Bound states of a network with ten attractive vertices and one lead

The wires are AB, AL, BC, BD, CH, DE, DF, DG, EF, EH, GI, IJ, IK, JL, KL of length 1. A half-infinite lead starts at H. A continuous ψ has the energy ∫ψ′² + Σαψ(vertex)², with α = −2 at A, B, C, D, E, F, G, I, J and K; α = 0 at H and L. Count the levels λ = −κ² below the continuum, and bound them.

Bounds on λ and κ are rounded outwards (lower ones down, upper ones up), and for the supersolution κ coth κℓ is rounded down and κ/sinh κℓ up. Percentages and factors come from the printed bounds, and are rounded up.

For given vertex values, named after the vertices, the least energy is approached with ψ linear on the wires and nearly constant on the leads:

B² + 2D² + E² + 2H² + I² + 3L² − 2AB − 2AL − 2BC − 2BD − 2CH − 2DE − 2DF − 2DG − 2EF − 2EH − 2GI − 2IJ − 2IK − 2JL − 2KL
= 2(H − C/2 − E/2)² − (1/2)(C + 2B + E)² + 3(B − A/3 − D/3 + E/3)² − (1/3)(A + D − E + 3L)² + (E − D − F − L)² + (D − 2F − G)² − 5(F + 2G/5 + L/5)² − (1/5)(G + 5I − 2L)² + 6(I − J/6 − K/6 − L/3)² − (1/6)(J + K + 8L)² + 16L².

With five negative squares, there are exactly five negative levels. Only eleven squares appear, so there is also a bounded solution at exactly zero energy.

Cutting every wire at its midpoint lowers all levels, and forcing ψ = 0 at a vertex's neighbours raises the lowest. Either way, each attractive vertex is left at the centre of a star, whose κ solves one equation.

vertex | cut star | pinned star
A, C, F, G, J, K | κ[2 tanh(κ/2)] = 2, κ ≤ 1.544 | unbound: Σ1/ℓ = 2 ≥ 2
B, E, I | κ[3 tanh(κ/2)] = 2, κ ≤ 1.223 | unbound: Σ1/ℓ = 3 ≥ 2
D | κ[4 tanh(κ/2)] = 2, κ ≤ 1.044 | unbound: Σ1/ℓ = 4 ≥ 2

So λ₁ ≥ −2.39. No pinned star binds, though the network does.

For given vertex values, the least energy plus κ²∫ψ² is a quadratic form. Its matrix Q has the diagonal α + κ×(leads) + Σκ coth κℓ and the off-diagonals −κ/sinh κℓ. At κ = 1.32, (κ coth κℓ, κ/sinh κℓ) is (1.522, 0.760) for ℓ = 1. Rounded down and applied to (35, 25, 25, 24, 19, 32, 50, 8, 44, 49, 49, 23), Q gives

A: 1.044×35 − 0.760×(25 + 23) = 0.06
B: 2.566×25 − 0.760×(35 + 25 + 24) = 0.31
C: 1.044×25 − 0.760×(25 + 8) = 1.02
D: 4.088×24 − 0.760×(25 + 19 + 32 + 50) = 2.352
E: 2.566×19 − 0.760×(24 + 32 + 8) = 0.114
F: 1.044×32 − 0.760×(24 + 19) = 0.728
G: 1.044×50 − 0.760×(24 + 44) = 0.52
H: 4.364×8 − 0.760×(25 + 19) = 1.472
I: 2.566×44 − 0.760×(50 + 49 + 49) = 0.424
J: 1.044×49 − 0.760×(44 + 23) = 0.236
K: 1.044×49 − 0.760×(44 + 23) = 0.236
L: 4.566×23 − 0.760×(35 + 49 + 49) = 3.938

Such a positive vector with no negative row (a supersolution) makes Q positive semidefinite, so λ₁ ≥ −1.7424. In general Q has one negative pivot for each level below −κ². Take the pivots from A to L.

At κ = 1.311 they are 1.03, 1.99, 0.741, 3.66, 2.39, 0.519, 0.770, 2.87, 1.77, 0.704, 0.551, 0.062, and at 1.31 the negative one is L's −0.00085, so −1.7188 ≤ λ₁ ≤ −1.7161.
At κ = 1.175 they are 0.845, 1.51, 0.418, 2.83, 2.04, 0.098, −0.601, 10.7, 1.86, 0.499, 0.260, 0.022, and at 1.174 the negative ones are G's −0.67 and L's −0.16, so −1.3807 ≤ λ₂ ≤ −1.3782.
At κ = 1.068 they are 0.708, 1.08, 0.069, −3.16, 2.28, 0.763, 0.805, 3.29, 0.836, −0.121, 5.58, 0.023, and at 1.067 the negative ones are D's −3.6, J's −0.14 and L's −0.094, so −1.1407 ≤ λ₃ ≤ −1.1384.
At κ = 0.686 they are 0.304, −1.36, 0.935, 2.81, 1.15, −1.31, 0.221, 1.36, −3.47, 0.551, 0.441, 0.021, and at 0.685 the negative ones are B's −1.4, F's −1.3, I's −3.5 and L's −0.0054, so −0.4706 ≤ λ₄ ≤ −0.4692.
At κ = 0.542 they are 0.192, −3.44, 0.456, 2.50, 0.924, −2.05, 0.065, −0.853, 7.44, 0.070, −0.142, 0.915, and at 0.541 the negative ones are B's −3.5, F's −2.1, H's −0.88, K's −0.19 and L's −0.26, so −0.2938 ≤ λ₅ ≤ −0.2926.

Against those upper bounds, κ² of the deepest cut stars overstates the binding energies by at most 39%, 73%, a factor of 2.1, a factor of 5.1 and a factor of 8.2, and the supersolution, with κ set just above the numerical ground state's, overstates the first by at most 1.6%.